Two-electron density-matrix bounds for HPCHNH with C–N at 1.5 Å, (7e, 7o)

The model geometry is planar Cs, with these bond lengths in Å: C–N 1.28; C–P 1.81; N–H1 1.02; C–H2 1.10; P–H3 1.43. Angles: P–C–N 123°, H2–C–N 123°, H1–N–C 111°, H3–P–C 93°. Dihedrals: P–C–N–H1 180°, H3–P–C–N 0°. From there C–N is set to 1.5 Å, the pieces moving rigidly. H is the Coulomb Hamiltonian of 7 electrons in the 7 natural orbitals of a ²A″ CASSCF/def2-SVP solution, with 12 inner orbitals (11 a′, 1 a″) kept full. This finite model is defined by its integrals in double precision, and its lower bounds say nothing about the continuum.

Orbitals (Cs labels; main atomic weights):
1 (a′): σ(C–H2); H2 1s 43%, C 2p 35%
2 (a′): σ(C–N); N 2p 52%, C 2p 34%
3 (a″): π(C–N, C–P); C 2p 46%, N 2p 40%
4 (a″): nonbonding π; P 3p 73%, N 2p 27%
5 (a″): π*(C–N, C–P); C 2p 53%, N 2p 34%
6 (a′): σ*(C–N); N 2p 33%, C 2p 28%, C 2s 23%
7 (a′): σ*(C–H2); H2 1s 50%, C 2p 33%

The determinant Φ with occupations |2221000⟩ and unpaired spins up lies at −434.4994 hartree. E is H's lowest doublet eigenvalue, in millihartree (mEh) from there, and −E will be called the correlation energy. How closely does each positivity condition bound E, and what does it forbid?

Energy bounds are rounded outwards (lower ones down, upper ones up). The gaps and percentages that follow come from the printed numbers, and are rounded down where marked ≥.

⟨H⟩ is linear in the one- and two-electron density matrices (the moments), so its minimum under conditions that every state obeys is a lower bound, here certified in interval arithmetic. The minimizing moments are called the optimum. With annihilators a, occupations n = a†a and their total N, ⟨B†B⟩ ≥ 0 for any linear combination B of monomials aa (D), a†a† (Q) or a†a (G). For aaa (T1) or a†aa (T2), the three-electron terms cancel in ⟨B†B + BB†⟩ ≥ 0. With S_z = S = 1/2, the sum rules are ⟨X(N↑ − 4)⟩ = ⟨X(N↓ − 3)⟩ = ⟨XS₊⟩ = 0 for X = 1 or a†a. They fix 6 ↑↑, 12 ↑↓ and 3 ↓↓ electron pairs, and 3, 12 and 6 hole pairs. The 903 distinct moments fill blocks of these sizes.
operators | A′ | A″
D, Q, ΔS_z = 0 | 25 | 24
D, Q, ΔS_z = ±1 | 9 | 12
G, ΔS_z = 0 | 50 | 48
G, ΔS_z = ±1 | 25 | 24
T1, ΔS_z = ±1/2 | 72 | 75
T1, ΔS_z = ±3/2 | 16 | 19
T2, ΔS_z = ±1/2 | 244 | 246
T2, ΔS_z = ±3/2 | 72 | 75

H couples Φ by V = 92 mEh to a function with occupations |2211100⟩ that lies Δ = 320 above it, so those two alone reach about Δ/2 − √(V² + Δ²/4) = −25. Full CI (392 ²A″ functions) gives a state Ψ with the leading weights |2221000⟩ 0.873, |2211100⟩ 0.050, |2201200⟩ 0.033, |2111110⟩ 0.011, |2021020⟩ 0.0071, |0221002⟩ 0.0054 and occupations 1.980, 1.964, 1.853, 1.002, 0.145, 0.037, 0.019. Ψ proves E ≤ −118.963 and is numerically exact, so a lower bound's gap to that is its own slack. Among cheaper upper bounds, CISD (85 functions) gives −111.7, CISDT (233 functions) gives −114.5 and CISDTQ (353 functions) gives −118.874, with excitations counted by orbital occupations.

In the ladder, Pauli caps each spin orbital at one electron. An eigenvalue is the least value of a condition's mean square over B with coefficients of norm 1, and the last column has those below −10⁻⁵ of the next two conditions, at each optimum.
conditions | E ≥ | gap | gap over −E | seconds | eigenvalues
D | −3141 | 3022.037 | 2540% | 0.3 | Q −2.5, G −8.8
D+Pauli | −2097 | 1978.037 | 1663% | 0.3 | Q −1.0, G −4.4
DQ | −422 | 303.037 | 255% | 0.3 | G −0.86, T1 −0.27
DG | −130.94 | 11.977 | 10% | 0.5 | Q −0.030, T1 −0.029
DQG | −128.15 | 9.187 | 7.7% | 0.5 | T1 −0.0077, T2 −0.011
DQG+T1 | −121.45 | 2.487 | 2.1% | 1 | T2 −0.0020
DQG+T2 | −119.410 | 0.447 | 0.38% | 6.1 | T1 −0.00002
DQG+T1+T2 | −119.408 | 0.445 | 0.37% | 6.8 | –

D alone lets orbital 1 [σ(C–H2)] hold 3.44 electrons, and Pauli closes 35% of the D gap.

The D+Pauli optimum violates Q, for example on orbital 1 [σ(C–H2)]. For B = a†₁↑a†₁↓, B†B = (1−n₁↑)(1−n₁↓) = 1 − n₁↑ − n₁↓ + n₁↑n₁↓ has the mean 0.008 in Ψ, but −0.904 in that optimum. In all, Q closes 85% of the D+Pauli gap. Imposing this inequality alone gives E ≥ −1795, or 18% of the gain from Q.

The DQ optimum violates G, for example on orbitals 2 [σ(C–N)], 3 [π(C–N, C–P)], 5 [π*(C–N, C–P)] and 6 [σ*(C–N)]. Take B₁ = a†₅↑a₃↑, B₂ = a†₂↑a₆↑ and B₃ = a†₃↓a₅↓.
rounded mean of | Ψ | DQ
B₁†B₁ = n₃↑(1−n₅↑) = n₃↑ − n₃↑n₅↑ | 0.906 | 0.812
B₂†B₂ = (1−n₂↑)n₆↑ = n₆↑ − n₂↑n₆↑ | 0.016 | 0.114
B₃†B₃ = (1−n₃↓)n₅↓ = n₅↓ − n₃↓n₅↓ | 0.051 | 0.106
B₁†B₂ = a†₃↑a₅↑a†₂↑a₆↑ = −a†₂↑a†₃↑a₆↑a₅↑ | 0.032 | 0.287
B₁†B₃ = a†₃↑a₅↑a†₃↓a₅↓ = a†₃↑a†₃↓a₅↓a₅↑ | −0.175 | −0.290
B₂†B₃ = a†₆↑a₂↑a†₃↓a₅↓ = −a†₃↓a†₆↑a₅↓a₂↑ | −0.009 | 0.006
For B = B₁ − 2B₂ + 2B₃, the last column gives ⟨B†B⟩ = 0.812 + 4×0.114 + 4×0.106 − 4×0.287 − 4×0.290 − 8×0.006 = −0.664, against 0.418 in Ψ. In all, G closes 97% of the DQ gap. Imposing this 3×3 block alone gives E ≥ −418, or 1.4% of the gain from G. All of G on these 4 orbitals gives E ≥ −358, or 22% of that gain.

The DG optimum violates Q, for example on orbitals 1 [σ(C–H2)], 3 [π(C–N, C–P)] and 5 [π*(C–N, C–P)]. Take B₁ = a†₅↑a†₅↓, B₂ = a†₃↑a†₃↓ and B₃ = a†₁↑a†₁↓.
rounded mean of | Ψ | DG
B₁†B₁ = (1−n₅↑)(1−n₅↓) = 1 − n₅↑ − n₅↓ + n₅↑n₅↓ | 0.892 | 0.887
B₂†B₂ = (1−n₃↑)(1−n₃↓) = 1 − n₃↑ − n₃↓ + n₃↑n₃↓ | 0.039 | 0.044
B₃†B₃ = (1−n₁↑)(1−n₁↓) = 1 − n₁↑ − n₁↓ + n₁↑n₁↓ | 0.008 | 0.010
B₁†B₂ = a₅↓a₅↑a†₃↑a†₃↓ = a†₃↑a†₃↓a₅↓a₅↑ | −0.175 | −0.182
B₁†B₃ = a₅↓a₅↑a†₁↑a†₁↓ = a†₁↑a†₁↓a₅↓a₅↑ | −0.014 | −0.065
B₂†B₃ = a₃↓a₃↑a†₁↑a†₁↓ = a†₁↑a†₁↓a₃↓a₃↑ | 0.003 | −0.001
For B = B₁ + 3B₂ + 3B₃, the last column gives ⟨B†B⟩ = 0.887 + 9×0.044 + 9×0.010 − 6×0.182 − 6×0.065 − 18×0.001 = −0.127, against 0.235 in Ψ. In all, Q closes 23% of the DG gap. Imposing this 3×3 block alone gives E ≥ −130.83, or 3.9% of the gain from Q. All of Q on these 3 orbitals gives E ≥ −130.76, or 6.5% of that gain.

The DQG optimum violates T1, for example on orbitals 1 [σ(C–H2)], 5 [π*(C–N, C–P)] and 7 [σ*(C–H2)]. For B = a₇↓a₅↑a₁↓ (braces are anticommutators), {B†, B} = n₁↓n₅↑n₇↓ + (1−n₁↓)(1−n₅↑)(1−n₇↓) = 1 − n₁↓ − n₅↑ − n₇↓ + n₁↓n₅↑ + n₁↓n₇↓ + n₅↑n₇↓ has the mean 0.002 in Ψ, but −0.003 in that optimum. In all, T1 closes 73% of the DQG gap. Imposing this inequality alone gives E ≥ −128.10, or 0.7% of the gain from T1. All of T1 on these 3 orbitals gives E ≥ −128.09, or 0.9% of that gain.

The DQG optimum violates T2, for example on orbitals 3 [π(C–N, C–P)] and 7 [σ*(C–H2)]. For B = a†₇↓a₇↑a₃↓, {B†, B} = n₃↓n₇↑(1−n₇↓) + (1−n₃↓)(1−n₇↑)n₇↓ = n₇↓ + n₃↓n₇↑ − n₃↓n₇↓ − n₇↑n₇↓ has the mean 0.002 in Ψ, but −0.002 in that optimum. In all, T2 closes 95% of the DQG gap. Imposing this inequality alone gains next to nothing. All of T2 on these 2 orbitals gains next to nothing.

The DQG+T1 optimum violates T2, for example on orbitals 1 [σ(C–H2)], 2 [σ(C–N)], 3 [π(C–N, C–P)], 6 [σ*(C–N)] and 7 [σ*(C–H2)]. Take B₁ = a†₆↑a₆↓a₃↓, B₂ = a†₂↑a₃↓a₂↓, B₃ = a†₇↑a₇↓a₃↓ and B₄ = a†₁↑a₃↓a₁↓.
rounded mean of | Ψ | DQG+T1
{B₁†, B₁} = n₃↓(1−n₆↑)n₆↓ + (1−n₃↓)n₆↑(1−n₆↓) = n₆↑ − n₃↓n₆↑ + n₃↓n₆↓ − n₆↑n₆↓ | 0.010825 | 0.011770
{B₂†, B₂} = (1−n₂↑)n₂↓n₃↓ + n₂↑(1−n₂↓)(1−n₃↓) | 0.004089 | 0.004622
{B₃†, B₃} = n₃↓(1−n₇↑)n₇↓ + (1−n₃↓)n₇↑(1−n₇↓) | 0.002323 | 0.002391
{B₄†, B₄} = (1−n₁↑)n₁↓n₃↓ + n₁↑(1−n₁↓)(1−n₃↓) | 0.001163 | 0.000753
{B₁†, B₂} = −[n₃↓ + (1−n₃↓)]a†₂↑a†₆↓a₆↑a₂↓ = −a†₂↑a†₆↓a₆↑a₂↓ | 0.005339 | 0.006390
{B₁†, B₃} = [n₃↓ + (1−n₃↓)]a†₆↓a†₇↑a₇↓a₆↑ = a†₆↓a†₇↑a₇↓a₆↑ | −0.000892 | −0.000991
{B₁†, B₄} = −[n₃↓ + (1−n₃↓)]a†₁↑a†₆↓a₆↑a₁↓ = −a†₁↑a†₆↓a₆↑a₁↓ | −0.000003 | −0.000164
{B₂†, B₃} = −[n₃↓ + (1−n₃↓)]a†₂↓a†₇↑a₇↓a₂↑ = −a†₂↓a†₇↑a₇↓a₂↑ | 0.000191 | −0.000066
{B₂†, B₄} = [n₃↓ + (1−n₃↓)]a†₁↑a†₂↓a₂↑a₁↓ = a†₁↑a†₂↓a₂↑a₁↓ | −0.000651 | −0.000876
{B₃†, B₄} = −[n₃↓ + (1−n₃↓)]a†₁↑a†₇↓a₇↑a₁↓ = −a†₁↑a†₇↓a₇↑a₁↓ | 0.000493 | 0.000572
For B = B₁ − 2B₂ + B₃ − 3B₄, the last column gives ⟨B†B + BB†⟩ = 0.011770 + 4×0.004622 + 0.002391 + 9×0.000753 − 4×0.006390 − 2×0.000991 + 6×0.000164 + 4×0.000066 − 12×0.000876 − 6×0.000572 = −0.000812, against 0.005315 in Ψ. In all, T2 closes 82% of the DQG+T1 gap. Imposing this 4×4 block alone gains next to nothing. All of T2 on these 5 orbitals gives E ≥ −121.43, or 1.0% of the gain from T2.

The optima's moments, here and above, are uncertified. In this selection, n with no arrow counts both spins, and S is an orbital's spin.
rounded mean of | Ψ | DQG+T1+T2 | DQG+T1 | DQG | DQ
n₁ | 1.980 | 1.980 | 1.978 | 1.975 | 1.859
n₂ | 1.964 | 1.963 | 1.961 | 1.959 | 1.744
n₃ | 1.853 | 1.853 | 1.852 | 1.840 | 1.694
n₄ | 1.002 | 1.002 | 1.003 | 1.004 | 1.015
n₅ | 0.145 | 0.145 | 0.147 | 0.158 | 0.292
n₆ | 0.037 | 0.038 | 0.040 | 0.041 | 0.254
n₇ | 0.019 | 0.019 | 0.019 | 0.023 | 0.143
a†₅↑a†₅↓a₃↓a₃↑ | −0.175 | −0.175 | −0.175 | −0.180 | −0.290
a†₆↑a†₆↓a₂↓a₂↑ | −0.092 | −0.093 | −0.094 | −0.101 | −0.217
a†₇↑a†₇↓a₁↓a₁↑ | −0.078 | −0.078 | −0.078 | −0.085 | −0.154
S₄·S₅ | −0.026 | −0.026 | −0.026 | −0.029 | −0.003
S₃·S₄ | −0.025 | −0.025 | −0.025 | −0.029 | −0.004

So −119.408 ≤ E ≤ −118.963. CISD provably holds at least 111.7/128.15 ≥ 87.1% of the correlation energy by DQG, and 111.7/119.408 ≥ 93.5% by DQG+T1+T2.